The ground-state spin of Fe₈ as a sulfide-bridged trigonal prism with both ends capped

All 8 sites are Fe²⁺ (s = 2). H = Σ J Sᵢ·Sⱼ over 15 bonds (model values, cm⁻¹):
J = 150 on 2–3, 2–4, 3–4, 5–6, 5–7, 6–7
J = 100 on 2–5, 3–6, 4–7
J = 50 on 1–2, 1–3, 1–4, 5–8, 6–8, 7–8
Without diagonalizing, which total spin from 0 to 16 has the least energy E(S)? M is the total Sᶻ.

Bounds are rounded outwards (lower ones down, upper ones up) unless marked “about”. Differences and the percentage come from the printed bounds.

Lieb–Mattis fails on the loop 1–2–3–1, with its 3 antiferromagnetic bonds. A best collinear state turns 3, 4, 5, 8 down and frustrates 1–2, 3–4, 5–8, 6–7, for an energy −6000 + 2×1600 = −2800 and |M| = 0.

S(A) sums the spins on the sites A, and a ⊗ b → c gives the sizes of two spins and of their sum. In a coupled state Sᵢ acts as gᵢS(A) (projection theorem), with g = 1 at first. Joining A to B adds the energy K times the product S(A)·S(B), where K = Σ J gᵢgⱼ over the bonds between them:
  Align S(1,6) to 4: g = 1/2.
  Align S(4,5) to 4: g = 1/2.
  Align S(7,8) to 4: g = 1/2, inner bonds 50×4 = 200.
  S(1,6) with S₃, 4 ⊗ 2 → 2: product (6 − 20 − 6)/2 = −10, K = 50×(1/2) + 100×(1/2) = 75, energy −750; g scales by (20 − 10)/6 = 5/3 and −2/3.
  S(1,3,6) with S(7,8), 2 ⊗ 4 → 2: product (6 − 6 − 20)/2 = −10, K = 150×(1/2)×(5/6) + 50×(1/2)×(5/6) = 250/3, energy −2500/3; g scales by (6 − 10)/6 = −2/3 and 5/3.
  S(1,3,6,7,8) with S(4,5), 2 ⊗ 4 → 2: product (6 − 6 − 20)/2 = −10, K = 50×(−5/9)×(1/2) + 150×(4/9)×(1/2) + 150×(−5/9)×(1/2) + 100×(1/2)×(5/6) + 150×(1/2)×(5/6) + 50×(1/2)×(5/6) = 925/9, energy −9250/9; g scales by (6 − 10)/6 = −2/3 and 5/3.
  S(1,3…8) with S₂, 2 ⊗ 2 → 0: product (0 − 6 − 6)/2 = −6, K = 50×(10/27) + 150×(−8/27) + 150×(5/6) + 100×(5/6) = 4925/27, energy −9850/9.
So min E ≤ 200 − 750 − 2500/3 − 9250/9 − 9850/9 = −31550/9, with S = 0. A matrix-product state certifies E(0) ≤ −3869.4. Any sector with a lower bound above that is out.

Split H − 350M into solvable pieces, whose minima add up to a lower bound. M′ is a piece's own M:
  100 S₂·S₅ − 100M′ is least at 2 ⊗ 2 → 0: 100×(−6) − 100×0 = −600; likewise S₃·S₆ and S₄·S₇
  50 S(2,3,4)² − 100M′ is least at spin 0: 50×0 − 100×0 = 0; likewise S(5,6,7)²
  25 S(1,2,3,4)² − 150M′ is least at spin 2: 25×6 − 150×2 = −150; likewise S(5,6,7,8)²
Bonds in several pieces get their full J: 100 + 50 = 150 on 2–3 (and bonds equivalent by symmetry). The pieces' fields total 150 on 1, 8; 150 + 2×100 = 350 on 2…7. The field missing on single spins costs at most 2×200×2 = 800. Subtract the squares' s(s+1) terms, 3000. The sum is −3×600 − 2×150 − 800 − 3000 = −5900, so at M = S, E(S) ≥ −5900 + 350S. That reaches −3869.4 at S ≈ 5.80, and excludes S ≥ 6.

A moment bound minimizes ⟨H⟩ requiring only ⟨O†O⟩ ≥ 0 for spin polynomials O of a given degree (at degree 3, scalars and vectors on connected sites), and that S² acts as S(S+1) in the moments used. Optimality adds two facts about a sector's lowest state: ⟨[H, Sᵢ·Sⱼ×Sₖ]⟩ = 0, and ⟨[O, [H, O]]⟩ ≥ 0 for O = Σ c Sᵢ·Sⱼ. Certified bounds on E(S) (costs are for S = 0), with a dash where one wasn't run:
S | multiplets | degree 1 (6 moments, <0.1 s) ≥ | degree 2 (59, <0.1 s) ≥ | + optimality (59, 0.6 s) ≥ | + degree 3 (305, 2 s) ≥ | trial ≤
0 | 1085 | −4600.1 | −3967.9 | −3933.7 | −3873.9 | −3869.4
1 | 3080 | −4595.9 | −3962.3 | −3929.8 | −3869.0 | −3861.2
2 | 4600 | −4587.6 | −3949.9 | −3917.5 | −3855.8 | –
3 | 5460 | −4575.1 | −3928.3 | −3896.4 | −3833.4 | –
4 | 5620 | −4542.5 | −3882.0 | −3853.1 | – | –
5 | 5180 | −4411.1 | −3669.4 | – | – | –
The spins not listed are already excluded.

Degree 1 removes none; degree 2 removes S = 5; optimality removes S = 4; degree 3 removes S = 1, 2 and 3. E(0) is enclosed to 4.5 cm⁻¹ (0.12% of 3869.4). So the ground state has S = 0, as the collinear state suggests. The lowest level of another spin lies between −3869 + 3869.4 = 0.4 and −3861.2 + 3873.9 = 12.7 cm⁻¹ higher. In H − hM, no higher spin crosses before h = 0.4 cm⁻¹, about 0.43 T at g = 2 (0.9337 cm⁻¹ per tesla).

Uncertified, symmetrized ⟨Sᵢ·Sⱼ⟩ at S = 0 in the last relaxation (trial state in brackets), for one bond of each symmetry class: −0.68 (−0.67) on 1–2, −2.47 (−2.46) on 2–3, −4.83 (−4.84) on 2–5.